Diffusion coefficient of an exclusion process with neighbour-dependent hopping

Each site of an infinite chain is empty (0) or holds a particle (1). Strings of adjacent sites change at these rates:
0100 ⇌ 0010: 4 both ways
0101 ⇌ 0011: 2 both ways
1100 ⇌ 1010: 4 both ways
1101 ⇌ 1011: 1 both ways
In equilibrium the sites are independent, and 0, 1 have probabilities 1/4, 3/4. Particles are conserved, so there is no gap: if nothing else is conserved, hydrodynamics predicts that a wave of small wave number k relaxes at the rate Dk². Bound the Green–Kubo coefficient D.

Bounds are rounded outwards (lower ones down, upper ones up). Percentages come from the printed bounds, and the one after “at least” is rounded down.

The density is 3/4, and the particle number's variance per site is χ = 3/16. By the Varadhan–Spohn formula, Dχ is the infimum of ΣPc(d + δG)². The sum is over the forward moves, of probability P, rate c and particle displacement d, and δG is the change in any weighted count G of local patterns. G = 0 gives Dχ ≤ (3/256)(4) + (9/256)(2) + (9/256)(4) + (27/256) = 93/256, so D ≤ 31/16.

Upper bounds. Let N count a pattern, with * for any site. Scaling one count optimally removes b²/A, where b = ΣPc·d·δG and A = ΣPc·δG². For G = N(11), the flux Pc splits by (d, δG) as (1, −1): 9/64, (1, 0): 39/256, (1, 1): 9/128. The best distinct gains from a pattern of up to 4 sites that contains no 0, alone or less its mirror image:
G | b | A | D ≤
N(11) | −9/128 | 27/128 | 1.813
N(1*1) | 9/128 | 711/2048 | 1.862
N(111) | −27/512 | 405/2048 | 1.863
N(11*1) | 27/4096 | 999/8192 | 1.936
N(1111) | −81/2048 | 0.1706 | 1.889
N(1*11) − N(11*1) | −27/2048 | 0.1903 | 1.933

Lower bounds. Take other reversible rates a, of either sign, on the same moves, such that forward minus backward rates in a window equal h(window less its last site) − h(window less its first). Then ΣPa·δG = 0 for every G, and Cauchy–Schwarz gives Dχ ≥ (ΣPad)²/Σ(Pa²/c).
With each rule padded to 4 sites, take a = 8 for 0100→0010, 5 for 0101→0011, 5 for 1100→1010, 2 for 1101→1011. Then h = 8[*1*] − 3[*11] + 3[1*1] − 3[11*], where brackets test a pattern. So Dχ ≥ (21/32)²/(1299/1024), and D ≥ 784/433.

Optimizing over all patterns, or all such rates, within a window:
sites | independent choices of a | D ≥ | D ≤ | seconds
2 | – | – | 1.81250 | <0.01
3 | – | – | 1.81250 | <0.01
4 | 2 | 1.81132 | 1.81194 | <0.01
5 | – | – | 1.81192 | 0.01
6 | 4 | 1.81164 | 1.81191 | 0.04
7 | – | – | 1.81191 | 0.2
8 | 10 | 1.81189 | 1.81191 | 0.8
10 | 32 | 1.81190 | – | 2

So 1.81190 ≤ D ≤ 1.81191, a width of under 0.001% of the upper bound. The uncorrelated estimate G = 0 is too high by at least 6.9%. With the same rates at other densities (a on 8 sites, G on 7):
density | bound from G = 0 | D ≥ | D ≤
1/4 | 3.438 | 3.311 | 3.312
1/2 | 2.750 | 2.582 | 2.583
9/10 | 1.390 | 1.329 | 1.330
27/28 | 1.142 | 1.118 | 1.119